Sums of squares for a spin-½ chain with XXZ, ZXX, YY and X terms

Each site n ∈ ℤ has a spin ½, with Pauli matrices Xₙ, Yₙ, Zₙ, and

H = Σₙ [XₙXₙ₊₁Zₙ₊₂ + ZₙXₙ₊₁Xₙ₊₂ + 0.5 YₙYₙ₊₁ − Xₙ].

Bound the ground-state energy per site, e, by writing H as a constant plus squares.

Bounds are rounded outwards (lower ones down, upper ones up). Gaps come from the printed numbers.

Term by term, e ≥ −3.5. Anticommuting terms do better, with a term shared among its translates where that helps: (X₁X₂Z₃ + 0.5Y₃Y₄ − X₃)² = 2.25 and ((1/3)Z₁X₂X₃ + (1/3)Z₂X₃X₄ + (1/3)Z₃X₄X₅)² = 1/3, so e ≥ −1.5 − √(1/3) ≥ −2.078.

A square A†A has a nonnegative mean, and a Pauli string's lies in [−1, 1]. Write ≃ for equality once summed over translates.
A = 10 − 4X₃ + Z₃ − iZ₁Y₂ + 3Y₃Y₄ + 5Z₁X₂X₃ + 5Z₃X₄X₅ has A†A = 177 − 80X₃ + 20Z₃ − 40Z₁X₂ + 10Z₂X₃ + 60Y₃Y₄ + 10X₄X₅ + 100Z₁X₂X₃ + 30X₃Z₄X₅ + 100Z₃X₄X₅ ≃ 177 − 80X₁ + 20Z₁ + 10X₁X₂ + 60Y₁Y₂ − 30Z₁X₂ + 30X₁Z₂X₃ + 200Z₁X₂X₃.
B = 7 + 2X₃ − 4Z₃ − 8X₄ − iZ₁Y₂ + 6X₂Z₃ + 2Y₃Y₄ + 4X₂X₃Z₄ − X₃X₄Z₅ has B†B = 191 − 48X₂ + 28X₃ − 56Z₃ − 112X₄ + 84X₂Z₃ − 32X₃X₄ + 28Y₃Y₄ + 64Z₃X₄ − 4X₄Z₅ + 16X₂Z₄ + 16X₃Z₅ + 12Z₁Z₂Z₃ + 56X₂X₃Z₄ − 80X₂Z₃X₄ − 14X₃X₄Z₅ + 4Z₃Z₄Z₅ + 8Z₁Z₂X₃Z₄ ≃ 191 − 132X₁ − 56Z₁ − 32X₁X₂ + 80X₁Z₂ + 28Y₁Y₂ + 64Z₁X₂ + 32X₁Z₃ + 42X₁X₂Z₃ − 80X₁Z₂X₃ + 16Z₁Z₂Z₃ + 8Z₁Z₂X₃Z₄.
C = 10 − 3X₃ + Z₃ + iZ₁Y₂ − 2X₂Z₃ + 2Y₃Y₄ + 6X₁X₂Z₃ + 4X₂X₃Z₄ + 4X₃X₄Z₅ has C†C = 187 − 24X₁ − 4X₂ − 60X₃ + 20Z₃ + 12X₁X₂ − 40X₂Z₃ + 40Y₃Y₄ − 24X₄Z₅ − 24X₂Z₄ + 120X₁X₂Z₃ + 4Z₁Z₂Z₃ + 80X₂X₃Z₄ + 16X₂Z₃X₄ + 80X₃X₄Z₅ − 16Z₃Z₄Z₅ − 8Z₁Z₂X₃Z₄ ≃ 187 − 88X₁ + 20Z₁ + 12X₁X₂ − 64X₁Z₂ + 40Y₁Y₂ − 24X₁Z₃ + 280X₁X₂Z₃ + 16X₁Z₂X₃ − 12Z₁Z₂Z₃ − 8Z₁Z₂X₃Z₄.
The summand of H is then ≃ 0.005 A†A + 0.00241 B†B + 0.00321 C†C − 1.94558 + 0.0006 X₁ − 0.02924 Z₁ − 0.0114 X₁X₂ + 0.01264 X₁Z₂ + 0.00412 Y₁Y₂ − 0.00424 Z₁X₂ − 0.00008 X₁Z₃ − 0.00002 X₁X₂Z₃ − 0.00856 X₁Z₂X₃ − 0.00004 Z₁Z₂Z₃ + 0.0064 Z₁Z₂X₃Z₄, so e ≥ −2.02292, after subtracting the sizes of the leftover strings.

Matrix-product states of bond dimension χ give e ≤ −1.668 (χ = 2), −1.730 (χ = 4) and −1.732 (χ = 8 to 32). From its unrounded means, the best has ⟨A†A⟩ = 18.8, ⟨B†B⟩ = 20 and ⟨C†C⟩ = 20.6. With their weights these contribute 0.094 + 0.048 + 0.066 = 0.208 to its excess of about 0.291 over −2.02292, and the leftover strings the rest. The best product state found has −1.616, which puts the correlation energy at about 0.116. Gaps to −1.732 below are fractions of that.

A semidefinite program finds the best squares built from all strings, of limited length, in a window of sites, with leftover terms of H bounded by their size:

most factors | most sites spanned | window | strings | e ≥ | gap | time
1 | 1 | 4 | 13 | −3.071 | 12× | 0.02 s
1 | 1 | 12 | 37 | −3.066 | 12× | 0.03 s
2 | 2 | 4 | 40 | −1.966 | 202% | 0.03 s
2 | 2 | 10 | 112 | −1.900 | 145% | 0.4 s
2 | 3 | 6 | 100 | −1.780 | 41% | 0.2 s
3 | 3 | 4 | 112 | −1.893 | 139% | 0.2 s
3 | 3 | 6 | 208 | −1.767 | 30% | 2 s
2 | 3 | 10 | 184 | −1.764 | 28% | 3 s

So −1.764 ≤ e ≤ −1.732. The lower bound comes from the row (2, 3, 10), by a separate certificate that is not printed. The row (2, 3, 6) falls from −1.780 to −1.806 when the squares may not use Xₙ anywhere, −1.794 without ZₙXₙ₊₁, −1.794 without XₙZₙ₊₁, −1.790 without XₙZₙ₊₂, −1.790 without ZₙXₙ₊₂, −1.786 without YₙXₙ₊₁, −1.786 without XₙYₙ₊₁ and −1.785 without XₙXₙ₊₁. Other strings, which it uses no more than these, were not tested.

uncertified mean | best row's optimum | trial state
XₙXₙ₊₁Zₙ₊₂ | −0.496 | −0.451
ZₙXₙ₊₁Xₙ₊₂ | −0.496 | −0.451
YₙYₙ₊₁ | −0.218 | −0.139
Xₙ | 0.662 | 0.761
Zₙ | −0.394 | −0.471
XₙXₙ₊₁ | 0.513 | 0.629
XₙZₙ₊₁ | −0.305 | −0.361
ZₙXₙ₊₁ | −0.305 | −0.361
XₙZₙ₊₂ | −0.455 | −0.483